Relaxation rate of a birth–death process with saturable gain

A count n = 0, 1, 2, … rises by one at rate b(n) = 6(n + 1)/(n + 6) (saturable gain) and falls by one at rate d(n) = n (decay). Bound the generator's gap Δ, with no cut-off on n.

Bounds are rounded outwards (lower ones down, upper ones up), and the constant B in Hardy's inequality is rounded up. Percentages come from the printed bounds.

For any observable f, the differences f(n+1) − f(n) decay under a tridiagonal matrix whose row n is −d(n), a(n) = b(n) + d(n+1), −b(n+1). Constants drop out, so its lowest level is Δ. A positive trial vector with successive ratios v(n) gives Chen's Barta-type bound Δ ≥ inf κ(n), κ = a(n) − d(n)/v(n−1) − b(n+1)v(n).
With v = 1, κ = (n² + 13n + 12)/[(n + 6)(n + 7)], and runs 2/7, 13/28, 7/12, 2/3, 8/11, 17/22, …. Its least value is at n = 0, so Δ ≥ 2/7.

From π(n+1)/π(n) = b(n)/d(n+1), the equilibrium π runs 0.2247, 0.2247, 0.1926, 0.1444, 0.0963, 0.0578, 0.0315, 0.0158, 0.0073, 0.0031, …, with median 2. Hardy's inequality gives Δ ≥ 1/(4B), where B is the largest product of a tail's probability and the resistance Σ1/(πb) between it and the median. From the unrounded π, the largest on each side are 0.225 × 7.05 for n ≤ 0 and 0.214 × 4.90 for n ≥ 4. So Δ ≥ 1/(4 × 1.59) ≥ 0.157.

To force κ ≥ x, take p(n) = b(n+1)v(n) from the pivots p(n) = a(n) − x − b(n)d(n)/p(n−1):
n | b | d | a | p at x = 0.57, rounded down | at 0.58, up
0 | 1 | 0 | 2 | 1.43 | 1.42
1 | 12/7 | 1 | 26/7 | 1.945 | 1.928
2 | 2.25 | 2 | 5.25 | 2.366 | 2.336
3 | 8/3 | 3 | 20/3 | 2.715 | 2.663
4 | 3 | 4 | 8 | 3.01 | 2.914
5 | 36/11 | 5 | 102/11 | 3.266 | 3.078
6 | 3.5 | 6 | 10.5 | 3.5 | 3.098
7 | 48/13 | 7 | 152/13 | 3.737 | 2.77
8 | 27/7 | 8 | 90/7 | 4.029 | 1.138
9 | 4 | 9 | 14 | – | −18.21
As p(8) ≥ b(9), continue with v = 1. Then κ(9 + j) − 0.57 ≥ (43j² + 1333j + 7320)/[100(j + 15)(j + 16)] ≥ 0, so Δ ≥ 0.57. The pivot −18.21 shows that a finite block has a level at or below 0.58, so Δ ≤ 0.58.

The same two tests, with x optimized:
pivots kept | tail v | Δ ≥ | Δ ≤ | width over the best upper bound | seconds
2 | 1 | 0.395 | 1.30 | 158% | 0.1
5 | 1 | 0.541 | 0.710 | 30% | 0.09
7 | 1 | 0.5650 | 0.614 | 8.6% | 0.1
10 | 1 | 0.57114 | 0.5759 | 0.83% | 0.09
12 | 1 | 0.571495 | 0.57220 | 0.12% | 0.1
15 | 1 | 0.571539 | 0.571566 | 0.0047% | 0.1
17 | 1 | 0.571540 | 0.571543 | <0.001% | 0.1

So 0.571540 ≤ Δ ≤ 0.571543, a width of under 0.001% of the upper bound. Hardy reaches 27% of that bound, and v = 1 reaches 50%. The test function n has ⟨b⟩/Var n ≈ 2.12/3.61, about 1.03 times that bound (uncertified).